Three qubits on a triangle with XY exchange, and one mode with transverse coupling

With Pauli matrices X, Y, Z and an untruncated oscillator a, in units of a's quantum,
H = 1.5(Z₁ + Z₂ + Z₃) − 0.25(X₁X₂ + Y₁Y₂ + X₁X₃ + Y₁Y₃ + X₂X₃ + Y₂Y₃) + a†a + 0.6(X₁ + X₂ + X₃)(a + a†).
Bound the ground energy E from below, by sums of squares and by constraints on the ground state's moments.

Bounds are rounded outwards (lower ones down, upper ones up). Gaps and percentages come from the printed numbers, unless stated otherwise.

H is real and commutes with Z₁Z₂Z₃(−1)^(a†a) and permutations of the qubits. A Ritz state with up to 20 quanta gives E ≤ −5.36722, which is S ≈ 0.867 below the uncoupled level at −4.500. Dropping the square A†A with A = 0.6(X₁ + X₂ + X₃) + a leaves −1.08 + 1.5(Z₁ + Z₂ + Z₃) − 0.97(X₁X₂ + X₁X₃ + X₂X₃) − 0.25(Y₁Y₂ + Y₁Y₃ + Y₂Y₃), so E ≥ −5.9734, a gap of 0.70 S.

Any other squares A†A may be dropped too, if what remains acts on the qubits alone. Letting A combine a, a† and qubit operators of the same symmetry gives −5.4552, closing 85% of that gap. Further terms in A, the best pair first, with the runners-up in brackets:
(X₁X₂a + X₁X₃a + X₂X₃a) and (X₁X₂a† + X₁X₃a† + X₂X₃a†): −5.3908, 96% closed (in their place, the pair with (Z₁Z₂a + Z₁Z₃a + Z₂Z₃a) would reach about −5.4160 and that with Z₁Z₂Z₃a −5.4284).
Z₁Z₂Z₃a and Z₁Z₂Z₃a†: −5.3869, 97% closed (in their place, the pair with (Y₁Y₂Z₃a + Y₁Z₂Y₃a + Z₁Y₂Y₃a) would reach about −5.3872 and that with (Z₁Z₂a + Z₁Z₃a + Z₂Z₃a) −5.3891).
(X₁X₂Z₃a + X₁Z₂X₃a + Z₁X₂X₃a) and (X₁X₂Z₃a† + X₁Z₂X₃a† + Z₁X₂X₃a†): −5.3734, 99% closed (in their place, the pair with (Z₁a + Z₂a + Z₃a) would reach about −5.3809 and that with (Y₁Y₂a + Y₁Y₃a + Y₂Y₃a) −5.3836).

Pruned and rounded, such a certificate is H = R + Σ Qᵢⱼvᵢ†vⱼ, with Q positive semidefinite and given by its lower triangle:
v = (X₁ + X₂ + X₃, i(Y₁ + Y₂ + Y₃), X₁Z₂ + Z₁X₂ + X₁Z₃ + Z₁X₃ + X₂Z₃ + Z₂X₃, X₁Y₂Y₃ + Y₁X₂Y₃ + Y₁Y₂X₃, iY₁Y₂Y₃, a, a†),
Q = [0.435; −0.253, 0.177; 0.049, −0.056, 0.033; 0.028, −0.032, 0.018, 0.011; −0.071, 0.05, −0.016, −0.009, 0.015; 0.433, −0.14, −0.06, −0.034, −0.039, 0.872; 0.167, −0.14, 0.06, 0.034, −0.039, 0, 0.128].
Expanding reproduces H's terms with oscillators, here up to adjoints and relabelling:
X₁a: 0.433 + 0.167 = 0.6
a†a: 0.872 + 0.128 = 1
iY₁a: 0.14 − 0.14 = 0
X₁Z₂a: −0.06 + 0.06 = 0
X₁Y₂Y₃a: −0.034 + 0.034 = 0
iY₁Y₂Y₃a: 0.039 − 0.039 = 0
What remains is R = −2.21 + 0.78(Z₁ + Z₂ + Z₃) − 0.962(X₁X₂ + X₁X₃ + X₂X₃) − 0.826(Y₁Y₂ + Y₁Y₃ + Y₂Y₃) − 0.312(Z₁Z₂ + Z₁Z₃ + Z₂Z₃) − 0.268(X₁X₂Z₃ + X₁Z₂X₃ + Z₁X₂X₃) − 0.134(Y₁Y₂Z₃ + Y₁Z₂Y₃ + Z₁Y₂Y₃), whose lowest eigenvalue gives E ≥ −5.499. This short version closes 78% of the first gap.

Allowing every A that is linear in the oscillator is the same as minimizing ⟨H⟩ over moments of degree 2 with all ⟨A†A⟩ ≥ 0, and gives −5.3732. An eigenstate also has ⟨[H, O]⟩ = 0, which that optimum violates. Of the most violated cases, these four gain most, with shares from unrounded bounds:
[H, X₁X₂a²] = −1.2(X₁a + X₂a) − 1.2X₁X₂X₃a − 2X₁X₂a² + 3i(X₁Y₂a² + Y₁X₂a²) + 0.5i(X₁Z₂Y₃a² + Z₁X₂Y₃a²) has the mean −0.077. Imposed alone, it closes 5.0% of what is left.
[H, X₁X₂X₃a] = −0.6(X₁X₂ + X₁X₃ + X₂X₃) − X₁X₂X₃a + 3i(X₁X₂Y₃a + X₁Y₂X₃a + Y₁X₂X₃a) has the mean −0.014. Imposed alone, it closes under 1% of what is left.
[H, X₁Z₂Z₃a] = −0.6Z₂Z₃ − 0.6i(X₁Y₂Z₃ + X₁Z₂Y₃) + 0.5i(Y₂Z₃a + Z₂Y₃a) − X₁Z₂Z₃a + 3iY₁Z₂Z₃a − 1.2i(X₁Y₂Z₃a² + X₁Y₂Z₃a†a + X₁Z₂Y₃a² + X₁Z₂Y₃a†a) has the mean 0.011. Imposed alone, it closes under 1% of what is left.
[H, X₁a] = −0.6 − 0.6(X₁X₂ + X₁X₃) − X₁a + 3iY₁a + 0.5i(Z₁Y₂a + Z₁Y₃a) has the mean 0.0048. Imposed alone, it closes under 1% of what is left.
A ground state has ⟨O†[H, O]⟩ ≥ 0 as well, since O cannot lower its energy. One case limits the fourth moment:
O = a²: ⟨1.2(X₁a†²a + X₂a†²a + X₃a†²a) + 2a†²a²⟩ ≤ 0.

In the table O runs over the products whose commutator fits the degree, and ⟨Oᵢ†[H, Oⱼ]⟩ is a positive matrix. A row keeps the bound from a subset of its constraints if that came out higher.
constraints | moments | lower bound | gap/S | time
degree 2: squares | 35 | −5.3732 | 0.0069 | 20 ms
and [H, O] | 35 | −5.3698 | 0.0030 | 20 ms
and O†[H, O] | 35 | −5.3684* | 0.0014 | 0.1 s
degree 4: squares alone | 83 | −5.3732 | 0.0069 | 80 ms
and O†[H, O] for O = a² | 83 | −5.3724 | 0.0060 | 70 ms
and [H, O] | 83 | −5.36810 | 0.0010 | 70 ms
and O†[H, O] | 83 | −5.36810* | 0.0010 | 2 s
*Proved, but the solver was too inaccurate to tell whether these constraints give more.
Squares of degree 4 alone gain nothing, as their quartic terms cannot cancel. The solver's residuals are bounded with the ground state's ‖aᵏψ‖ ≤ 1.8ᵏ, which follows from taking those powers for O.

With ⟨H⟩ held below the Ritz bound, the sixth row encloses these moments of the equal mixture of ground states:
moment | first row's optimum (uncertified) | proved
⟨Z₁⟩ | −0.629 | [−0.64, −0.62]
⟨X₁X₂⟩ | 0.582 | [0.56, 0.58]
⟨Y₁Y₂⟩ | 0.020 | [0.022, 0.026]
⟨X₁a⟩ | −1.089 | [−1.09, −1.05]
⟨a²⟩ | 1.960 | [1.89, 1.95]
⟨a†a⟩ | 1.828 | [1.72, 1.81]